Is there a gap in a four-state chain with the moves 03 ↔ 30 and 13 ↔ 22?

Each site of an infinite chain has the states |0⟩, |1⟩, |2⟩, |3⟩, and H = Σhᵢ, where hᵢ acts on 2 consecutive sites as P₁ + P₂ + P₃, with orthogonal projectors on
P₁: 2|03⟩ − 3|30⟩
P₂: 3|13⟩ − |22⟩
P₃: |11⟩
Bound Δ, the infimum of the positive spectrum over all finite defects and domain walls between zero-energy states.

All bounds are rounded outwards (lower ones down, upper ones up).

The moves conserve the counts 2N(1) + N(2) and N(1) − N(3). Up to period 3, the repeating patterns on which no term acts are 0, 3, 01, 02, 12, 23, 001, 002, 012, 021, 123 and 233.

Upper bounds. H maps a finite defect in such patterns only to other shapes and positions of it, and any positive level among these is at least Δ (z is the Bloch phase per step, tried at ±1). A search of hundreds of defects for low levels gave these examples:
- …000 3 000… only hops, in steps of 1. On it 13H = 13 − 6z − 6z⁻¹. At z = 1 this is 1/13.
- …000 11 333… and …000 122 333… form a closed class, which stays in place. On it 10H = [[19,−3], [−3,1]]. Here the lowest level is (10 − 3√10)/10 ≤ 0.05132.
- …2121 333…, …1212 22 333… and …2121 132 333… form a closed class, which stays in place. On it 10H = [[9,−3,0], [−3,2,−3], [0,−3,19]]. Here the lowest level is (10 − √91)/10 ≤ 0.04607.
- …000 132 000… reaches more than 1000 shapes. Keeping 3, 10, 40, 200, 1000 of them, always adding the narrowest neighbour (widths up to 3, 10, 40, 200, 1000), and minimizing ⟨H²⟩/⟨H⟩, which ignores zero modes, gives Δ ≤ 0.205, 0.0251, 0.0245, 0.0245, 0.0245.

On 3 sites, h₁+h₂ splits the strings on which it acts into connected classes:
003 030 300 (and 1 more with this spectrum): [[4,−6,0], [−6,13,−6], [0,−6,9]]/13, eigenvalues 0, 7/13, 19/13
011 (and 4 more with this spectrum): 1
013 022 (and 6 more with this spectrum): [[9,−3], [−3,1]]/10, eigenvalues 0, 1
103 130 220: [[40,−60,0], [−60,207,−39], [0,−39,13]]/130, characteristic polynomial x(130x² − 260x + 49), eigenvalues 0, 0.211, 1.79
111: 2
113 122: [[19,−3], [−3,1]]/10, characteristic polynomial 10x² − 20x + 1, eigenvalues (10 − 3√10)/10, (10 + 3√10)/10
132 213 222: [[9,0,−3], [0,9,−3], [−3,−3,2]]/10, eigenvalues 0, 9/10, 11/10

Lower bounds. Let εₘ be the least nonzero level of m consecutive terms with open ends. Terms more than 1 apart commute, so their products are ≥ 0, and ‖h‖ ≤ 1. Squaring the block and adding its translates, as Knabe did, then gives Δ ≥ (mεₘ − 1)/(m − 1), which no length below makes positive. A semidefinite program also looks for a γ for which H² − γH splits into positive m-term pieces and positive distant products, so Δ ≥ γ.
m | largest matrix | εₘ ≥ | in the class of | unknowns in the program | γ | seconds
2 | 3 | 0.0513 | 113 | 3 | fails (≈ −0.28) | 0.01
3 | 6 | 0.0460 | 1132 | 28 | none | 0.05
4 | 10 | 0.0354 | 11320 | 193 | none | 0.2
5 | 20 | 0.0201 | 113200 | 1179 | none | 1

So Δ ≤ 0.0245, and none of these lower bounds is positive.